Ising model on the double hcp lattice, with J₁, J₁′, J₁″, J₃, J₄ and J₄′

The infinite double hcp lattice has sites (0,0,0), (0,0,2) of type A and (0,1,−1), (1,0,1) of type B, repeated with periods (1,1,0), (−1,2,0) and (0,0,4), with metric R² = x² + xy + y² + 2z². Each site has a spin σ = ±1, and H = Σ J σᵢσⱼ, counting each pair once, with couplings labelled by symmetry class.

class | R² | example | pairs per site
1 | 3 | (0,0,0) to (1,0,1), A–B | 3
1′ | 3 | (0,0,0) to (1,1,0), A–A | 3/2
1″ | 3 | (1,0,1) to (0,2,1), B–B | 3/2
3 | 8 | (0,0,0) to (0,0,2), A–A | 1/2
4 | 9 | (0,0,0) to (2,1,1), A–B | 6
4′ | 9 | (0,0,0) to (3,0,0), A–A | 3/2

Bound the ground-state energy per site, E₀, for (J₁, J₁′, J₁″, J₃, J₄, J₄′) = (8, −6, 1, −2, −2, 1), (−6, 5, −5, −1, 1, 1), (3, 1, 1, −1, −1, 1) and (5, −5, 4, −1, −2, −2).

With spatial averages C = ⟨σᵢσⱼ⟩, the energy per site is E = 3J₁C₁ + (3/2)J₁′C₁′ + (3/2)J₁″C₁″ + (1/2)J₃C₃ + 6J₄C₄ + (3/2)J₄′C₄′. An inequality that holds in every state of a small cluster can be averaged over all the cluster's symmetry images. That makes it a linear constraint on these moments in any configuration, periodic or not. Below, a, b, c, … are the values on a cluster's sites, in order, and brackets give the classes of their pairs. Each step adds a constraint that the last optimum violates, and minimizes E again. The steps were picked from a wider search, with the final certificate known.

For (8, −6, 1, −2, −2, 1), E = 24C₁ − 9C₁′ + (3/2)C₁″ − C₃ − 12C₄ + (3/2)C₄′. Term by term, E ≥ −49 at the moments (C₁, C₁′, C₁″, C₃, C₄, C₄′) = (−1, 1, −1, 1, 1, −1).
On the triangle a (0,0,0), b (1,1,0), c (0,−1,1) [ac in class 1; ab in 1′; bc in 4], ⟨(a−b+c)²⟩ = 3 + 2C₁ − 2C₁′ − 2C₄ ≥ 1, as the sum is odd, so L₁ = 1 + C₁ − C₁′ − C₄ ≥ 0. It was −2 at the last optimum; now linear programming gives E ≥ −31 at (−1, −1, −1, 1, 1, −1).
On the equilateral triangle a (0,0,0), b (1,1,0), c (1,0,1) [ac, bc in 1; ab in 1′], (a+b+c)² ≥ 1 gives L₂ = 1 + 2C₁ + C₁′ ≥ 0. It was −2; now E ≥ −25 at (−1, 1, −1, 1, −1, −1).
On (0,0,0), (3,0,0), (1,1,0) [ac, bc in 1′; ab in 4′], (a+b−c)² ≥ 1 gives L₃ = 1 − 2C₁′ + C₄′ ≥ 0. It was −2; now E ≥ −22 at (−1, 1, −1, 1, −1, 1).
On (0,0,0), (0,−1,1), (1,0,1) [ab, ac in 1; bc in 1″], (a+b+c)² ≥ 1 gives L₄ = 1 + 2C₁ + C₁″ ≥ 0. It was −2; now E ≥ −41/2 at (−1/2, 0, 0, 1, 1/2, −1).
On (0,0,0), (3,0,0), (0,3,0) [all pairs in class 4′], (a+b+c)² ≥ 1 gives L₅ = 1 + 3C₄′ ≥ 0. It was −2; now E ≥ −20 at (−2/3, 1/3, 1/3, 1, 0, −1/3).
The certificate is E + 20 = 12L₁ + (9/2)L₂ + (3/4)L₃ + (3/2)L₄ + (1/4)L₅ + (1 − C₃), in which no term is negative. From above, a search of periodic cells suggests σ = −1 only where x − y ≡ 0, 2, 4, 5, 7, 9 mod 12 (16-site cell). Per cell 40 of 48, 8 of 24, 8 of 24, 0 of 8, 48 of 96 and 16 of 24 pairs are antiparallel, which matches the optimum, so E₀ = −20.
Relative to the ordering energy (a uniformly random configuration’s energy minus this one’s), 20, the gap went 145%, 55%, 25%, 10%, 2.5%, 0, and dropping one constraint reopens it to 115% (L₁), 35% (L₂), 5.0% (L₃), 10% (L₄) or 2.5% (L₅). For general couplings the multipliers are −6J₄ on L₁, (3J₁ − 3J₁″ + 6J₄)/2 on L₂, (3J₁ − 3J₁′ − 3J₁″ + 18J₄)/4 on L₃, 3J₁″/2 on L₄, (J₁′ + J₁″ + 2J₄′ − J₁ − 6J₄)/4 on L₅ and −J₃/2 on (1 − C₃). Varying J₄ alone, the proof holds for −13/6 ≤ J₄ ≤ −11/6. Below −13/6 the structure is beaten by σ = −1 only where x + y + 3z ≡ 0, 1, 2 mod 6 (24-site cell), with moments (−5/9, 1/9, 1/9, 1, 1/3, −1/3). Above −11/6 it is beaten by σ = −1 on type A and σ = +1 on type B, with moments (−1, 1, 1, 1, −1, 1).

For (−6, 5, −5, −1, 1, 1), E = −18C₁ + (15/2)C₁′ − (15/2)C₁″ − (1/2)C₃ + 6C₄ + (3/2)C₄′. With L₁ to L₅, E ≥ −40 at (1, −1, 1, 1, −1, −1/3).
On the sites of L₂, (a+b−c)² ≥ 1 gives L₆ = 1 − 2C₁ + C₁′ ≥ 0. It was −2; now E ≥ −24 at (2/3, 1/3, 1, 1, −1, −1/3).
On (0,0,0), (1,0,1), (2,1,1) [ab in 1; bc in 1″; ac in 4], (a−b+c)² ≥ 1 gives L₇ = 1 − C₁ − C₁″ + C₄ ≥ 0. It was −5/3; now E ≥ −16 at (0, −1, 1, 1, 0, −1/3).
On (2,−1,0), (0,0,0), (1,1,0) [all pairs in class 1′], (a+b+c)² ≥ 1 gives L₈ = 1 + 3C₁′ ≥ 0. It was −2; now E ≥ −15 at (1/3, −1/3, 1, 1, 1/3, −1/3).
On a (0,0,0), b (1,1,0), c (−1,2,0), d (0,3,0), e (1,0,1), f (0,2,1) [ae, be, bf, cf, df in 1; ab, ac, bc, bd, cd in 1′; ef in 1″; af, ce in a further class 2, with R² = 6; de in 4; ad in 4′], ⟨(a+b+2c+d+e−2f)²⟩ = 12 − 12C₁ + 16C₁′ − 4C₁″ + 2C₄ + 2C₄′, so L₉ = 6 − 6C₁ + 8C₁′ − 2C₁″ + C₄ + C₄′ ≥ 0. It was −2/3; now E ≥ −163/11 at (13/33, −7/33, 1, 1, 13/33, −1/3).
On (0,0,0), (0,3,0), (1,0,1) [ac in 1; bc in 4; ab in 4′], (a+b−c)² ≥ 1 gives L₁₀ = 1 − C₁ − C₄ + C₄′ ≥ 0. It was −4/33; now E ≥ −191/13 at (5/13, −3/13, 1, 1, 5/13, −3/13).
On a (0,1,−1), b (0,0,0), c (1,1,0), d (−1,2,0), e (0,3,0), f (1,0,1), g (0,2,1) [ab, ac, ad, bf, cf, cg, dg, eg in 1; bc, bd, cd, ce, de in 1′; fg in 1″; ae, bg, df in 2; ef in 4; be in 4′; af, ag in a further class 4″, with R² = 9], ⟨(b+2c+2d+e+f−a−g)²⟩ = 13 − 14C₁ + 24C₁′ − 2C₁″ + 2C₄ + 2C₄′ ≥ 1, so L₁₁ = 6 − 7C₁ + 12C₁′ − C₁″ + C₄ + C₄′ ≥ 0. It was −4/13; now E ≥ −73/5 at (2/5, −1/5, 1, 1, 2/5, −1/5).
On (0,0,0), (1,0,1), (0,2,1) [ab in 1; bc in 1″; ac in 2], (a−b+c)² ≥ 1 gives 1 − C₁ − C₁″ + C₂ ≥ 0. On a (2,−1,0), b (0,0,0), c (3,0,0), d (1,1,0), e (1,0,1) [ae, be, de in 1; ab, ac, ad, bd, cd in 1′; ce in 2; bc in 4′], ⟨(a+b+c+d−e)²⟩ = 5 − 6C₁ + 10C₁′ + 2C₄′ − 2C₂ ≥ 1, so 2 − 3C₁ + 5C₁′ + C₄′ − C₂ ≥ 0. Adding these two cancels C₂ and leaves L₁₂ = 3 − 4C₁ + 5C₁′ − C₁″ + C₄′ ≥ 0. It was −4/5; now E ≥ −14 at (1/2, 0, 1, 1, 1/2, 0).
The certificate is E + 14 = (15/4)L₆ + (27/4)L₇ + (3/4)L₁₀ + (3/4)L₁₂ + (1/2)(1 − C₃). Take σ = −1 only at (0,0,0), (0,0,2), with periods (2,2,0), (−2,4,0), (0,0,4) (16-site cell). Per cell 12 of 48, 12 of 24, 0 of 24, 0 of 8, 24 of 96 and 12 of 24 pairs are antiparallel, which matches the optimum, so E₀ = −14.
Relative to the ordering energy, 14, the gap went 186%, 71%, 14%, 7.1%, 5.8%, 4.9%, 4.3%, 0, and dropping one constraint reopens it to 21% (L₆), 71% (L₇), 2.4% (L₁₀) or 4.3% (L₁₂). The simpler choice of σ = +1 everywhere has moments (1, 1, 1, 1, 1, 1), so the certificate's nonzero term is L₁₂ = 4, and it lies (3/4)·4 = 3 above the lower bound.

For (3, 1, 1, −1, −1, 1), E = 9C₁ + (3/2)C₁′ + (3/2)C₁″ − (1/2)C₃ − 6C₄ + (3/2)C₄′. With L₁ to L₁₂, E ≥ −11 at (−1/3, −1/3, −1/3, 1, 1, −1/3).
On (0,0,0), (−1,2,0), (2,1,1) [ab in 1′; ac, bc in 4], (a+b−c)² ≥ 1 gives L₁₃ = 1 + C₁′ − 2C₄ ≥ 0. It was −4/3; now E ≥ −17/2 at (−1/2, 0, 0, 1, 1/2, −1/3).
On a (2,−1,0), b (0,0,0), c (3,0,0), d (1,0,1), e (0,2,1) [ad, bd in 1; ab, ac in 1′; de in 1″; be, cd in 2; ae, ce in 4; bc in 4′], ⟨(a+b+c+d−e)²⟩ = 5 + 4C₁ + 4C₁′ − 2C₁″ − 4C₄ + 2C₄′ ≥ 1, so L₁₄ = 2 + 2C₁ + 2C₁′ − C₁″ − 2C₄ + C₄′ ≥ 0. It was −1/3; now E ≥ −57/7 at (−3/7, 1/21, −1/7, 1, 11/21, −1/3).
On (−2,1,0), (1,0,1), (0,2,1) [bc in 1″; ab, ac in 4], (b+c−a)² ≥ 1 gives L₁₅ = 1 + C₁″ − 2C₄ ≥ 0. It was −4/21; now E ≥ −8 at (−1/2, 0, 0, 1, 1/2, 0).
On a (0,0,0), b (−2,1,0), c (1,1,0), d (−1,2,0), e (0,−1,1), f (1,0,1), g (0,2,1), add these lines, whose means follow the arrows:
  3ae + 2(af + cg + dg) + cf → 10C₁
  2cd − (ac + ad) − 2ab → −2C₁′
  3fg + ef → 4C₁″
  −2(bf + bg + ce + de) → −8C₄
  ag + df − 2be → 0, in class 2
Over 2⁷ states the least sum is −8, so L₁₆ = 4 + 5C₁ − C₁′ + 2C₁″ − 4C₄ ≥ 0. It was −1/2; now E ≥ −23/3 at (−5/9, 1/9, 1/9, 1, 1/3, −1/3).
The certificate is E + 23/3 = (1/6)L₁ + (13/12)L₄ + (1/12)L₅ + (5/4)L₁₄ + (5/6)L₁₆ + (1/2)(1 − C₃). Take σ = −1 only where x + y + 3z ≡ 0, 1, 2 mod 6 (24-site cell). Per cell 56 of 72, 16 of 36, 16 of 36, 0 of 12, 48 of 144 and 24 of 36 pairs are antiparallel, which matches the optimum, so E₀ = −23/3.
Relative to the ordering energy, 23/3, the gap went 43%, 11%, 6.2%, 4.3%, 0, and dropping one constraint reopens it to 0.62% (L₄), 1.3% (L₅), 6.0% (L₁₄) or 4.3% (L₁₆). Dropping just L₁ costs nothing. As C₁″ = 1/9 − (10/9)L₁ − (2/9)L₄ + (1/9)L₅ − (1/3)L₁₄ + (4/9)L₁₆, any configuration within ε of E₀ has 1/9 − (20/3)ε ≤ C₁″ ≤ 1/9 + (4/3)ε.

For (5, −5, 4, −1, −2, −2), E = 15C₁ − (15/2)C₁′ + 6C₁″ − (1/2)C₃ − 12C₄ − 3C₄′. With L₁ to L₁₆, E ≥ −17 at (−1/3, 1/3, −1/3, 1, 1/3, 1).
On the sites of L₁₀, (a−b+c)² ≥ 1 gives L₁₇ = 1 + C₁ − C₄ − C₄′ ≥ 0. It was −2/3, but (0, 1, −1, 1, 0, 1) still reaches −17.
On (1,0,1), (2,1,1), (0,2,1) [all pairs in class 1″], (a+b+c)² ≥ 1 gives L₁₈ = 1 + 3C₁″ ≥ 0. It was −2; now E ≥ −15 at (−1/3, 1/3, −1/3, 1, 1/3, 1/3).
On a (0,0,0), b (1,1,0), c (−1,2,0), d (0,−1,1), e (1,0,1), f (−1,1,1), g (2,1,1), k (0,2,1), l (−2,3,1), add:
  2(ad + bg + cl) + ae + af + be + bk + cf + ck → 12C₁
  −(ab + ac + bc) → −3C₁′
  2(ef + ek + fk) + de + df + eg + fl + gk + kl → 12C₁″
  −(ag + al + bd + bl + cd + cg) → −6C₄
Over 2⁹ states the least sum is −9, so L₁₉ = 3 + 4C₁ − C₁′ + 4C₁″ − 2C₄ ≥ 0. It was −2/3; now E ≥ −14 at (−7/15, 1/5, −1/15, 1, 1/3, 1/5).
The certificate is E + 14 = 6L₁ + 3L₁₇ + (3/2)L₁₉ + (1/2)(1 − C₃). Take σ = −1 only where 2y + 3z ≡ 1, 3 mod 6 (12-site cell). Per cell 24 of 36, 0 of 18, 12 of 18, 0 of 6, 48 of 72 and 0 of 18 pairs are antiparallel, and the moments are (−1/3, 1, −1/3, 1, −1/3, 1), so E₀ = −14.
Relative to the ordering energy, 14, the gap went 21%, 21%, 7.1%, 0, and dropping one constraint reopens it to 16% (L₁), 17% (L₁₇) or 7.1% (L₁₉). The simpler choice of σ = −1 only where 4x + 4y + z ≡ 0, 1, 3, 4 mod 8 (8-site cell) has moments (0, 1, −1/3, −1, 0, 1), so the certificate's nonzero terms are L₁₉ = 2/3 and 1 − C₃ = 2, and it lies (3/2)·(2/3) + (1/2)·2 = 2 above the lower bound.

The searches whose results were kept took 2 s.